Positive kernels for the spin-1 chain with Heisenberg couplings (3/4)^(r − 1), short-range Heisenberg bonds and single-ion anisotropy

Each site n ∈ ℤ has a spin Sₙ of length 1 (ħ = 1), and

H = Σₙ Σᵣ J(r) Sₙ·Sₙ₊ᵣ + Σₙ [−0.5 Sₙ·Sₙ₊₁ + 0.5 (Sᶻₙ)²],

with J(r) = (3/4)^(r − 1) for every r ≥ 1. Bound the ground-state energy per site, e, with no cut-off on the range.

Bounds are rounded outwards (lower ones down, upper ones up), and each term of a lower bound, such as the self-energy, is rounded down. Gaps and percentages come from the printed numbers.

For a block of ℓ adjacent spins with total spin T, let Q(ℓ) = T² ≥ 0. Summed over positions, it holds each pair at distance r < ℓ with weight 2(ℓ − r), and each Sₙ² with weight ℓ. Since J = 1, 3/4, 9/16, 27/64, 81/256, 243/1024, … is convex, the numbers a(ℓ) = [J(ℓ − 1) − 2J(ℓ) + J(ℓ + 1)]/2 are positive: a(4) = 9/512, a(5) = 27/2048, a(6) = 81/8192, a(7) ≈ 0.00742, …. Per site, the sum of a(ℓ)Q(ℓ) over ℓ ≥ 4 is ½G(0) Sₙ² + Σᵣ G(r) Sₙ·Sₙ₊ᵣ, where G equals J for r ≥ 3 and continues inwards along a straight line, G(2) = 45/64, G(1) = 27/32 and G(0) = 63/64. G is called a positive kernel because this operator is nonnegative.

Taking that operator out of H leaves J − G = 5/32 at r = 1 and 3/64 at r = 2, the short-range terms, and the self-energy −(63/128) Sₙ² = −63/64. Apart from that constant, this is the sum of the translates of

K = −(11/64) (S₁·S₂ + S₂·S₃) + (3/64) S₁·S₃ + (1/6) [(Sᶻ₁)² + (Sᶻ₂)² + (Sᶻ₃)²],

and so at least K's lowest level per site. The sectors of K begin at −0.17013 for total Sᶻ = 0 (7 states), −0.095 for ±1 (6), 7/192 ≈ 0.036 for ±2 (3) and 13/64 ≈ 0.203 for ±3 (1). So e ≥ −0.1702 − 0.9844 = −1.1546.

A matrix-product state of bond dimension 24, with blocks of over 49 spins bounded piecewise by Cauchy–Schwarz, gives e ≤ −0.577. It has ⟨Q(4)⟩ = 4.18, ⟨Q(5)⟩ = 3.78, ⟨Q(6)⟩ = 4.34, ⟨Q(7)⟩ = 5.11 and ⟨Q(12)⟩ = 6.05. Its Σ a(ℓ)⟨Q(ℓ)⟩ over 4 ≤ ℓ ≤ 49 is 0.333, which is 58% of the gap from −0.577 down to −1.1546.

Using only blocks with ℓ ≥ 6 gives G(0), …, G(4) ≈ 0.71191, 0.6328, 0.5537, 0.4746, 0.3955, so J − G ≈ 0.3672, 0.1963, 0.0879, 0.0264. Sharing each remaining term unevenly among its copies on five spins gives

K = −0.02 S₁·S₂ − 0.0464 S₂·S₃ − 0.0464 S₃·S₄ − 0.02 S₄·S₅ + 0.07 S₁·S₃ + 0.0563 S₂·S₄ + 0.07 S₃·S₅ + 0.04395 S₁·S₄ + 0.04395 S₂·S₅ + 0.0264 S₁·S₅ + 0.09 (Sᶻ₁)² + 0.11 (Sᶻ₂)² + 0.1 (Sᶻ₃)² + 0.11 (Sᶻ₄)² + 0.09 (Sᶻ₅)².

The lowest sectors of K begin at −0.18071 for total Sᶻ = 0, −0.120 for ±1, −0.017 for ±2 and 0.145 for ±3. So e ≥ −0.1808 − 0.7120 (self-energy) − 0.0002 (rounding of the couplings) = −0.893.

Below, couplings that fit in a cluster are bounded by minimizing over density matrices with equal left and right marginals. The longer ones are each set to their least value, −2 J(r), or absorbed in a kernel that equals J at those distances. It is the straight line, or an optimized one that may hold any squares of weighted sums of 25 adjacent spins. A gap is the distance to −0.577 as a fraction of that bound's depth below the infinite-temperature energy of 1/3.

spins | ΣJ beyond the cluster | bond by bond | gap | straight line | gap | optimized | gap | its time
3 | 2.3 | −5.695 | 562% | −1.137 | 62% | −0.903 | 36% | 0.1 s
4 | 1.7 | −4.614 | 443% | −0.952 | 41% | −0.821 | 27% | 0.2 s
5 | 1.3 | −3.699 | 343% | −0.887 | 34% | −0.789 | 23% | 0.6 s

Altogether −0.789 ≤ e ≤ −0.577. The lower bound comes from the table's optimized entry for five spins, by a separate certificate that is not printed. On five spins the optimized kernel leaves a gap of 0.212, 15 times smaller than the 3.122 from bounding far bonds one by one. The kernels there, and the uncertified means of Sₙ·Sₙ₊ᵣ, are:

r | J | straight-line G | optimized G | mean with the optimized G | in the trial state
0 | – | 0.71 | 0.61 | – | –
1 | 1.0 | 0.63 | 0.57 | 0.231 | 0.228
2 | 0.75 | 0.55 | 0.53 | −0.898 | −0.953
3 | 0.56 | 0.47 | 0.47 | −0.898 | −0.687
4 | 0.42 | 0.40 | 0.38 | 0.231 | 0.209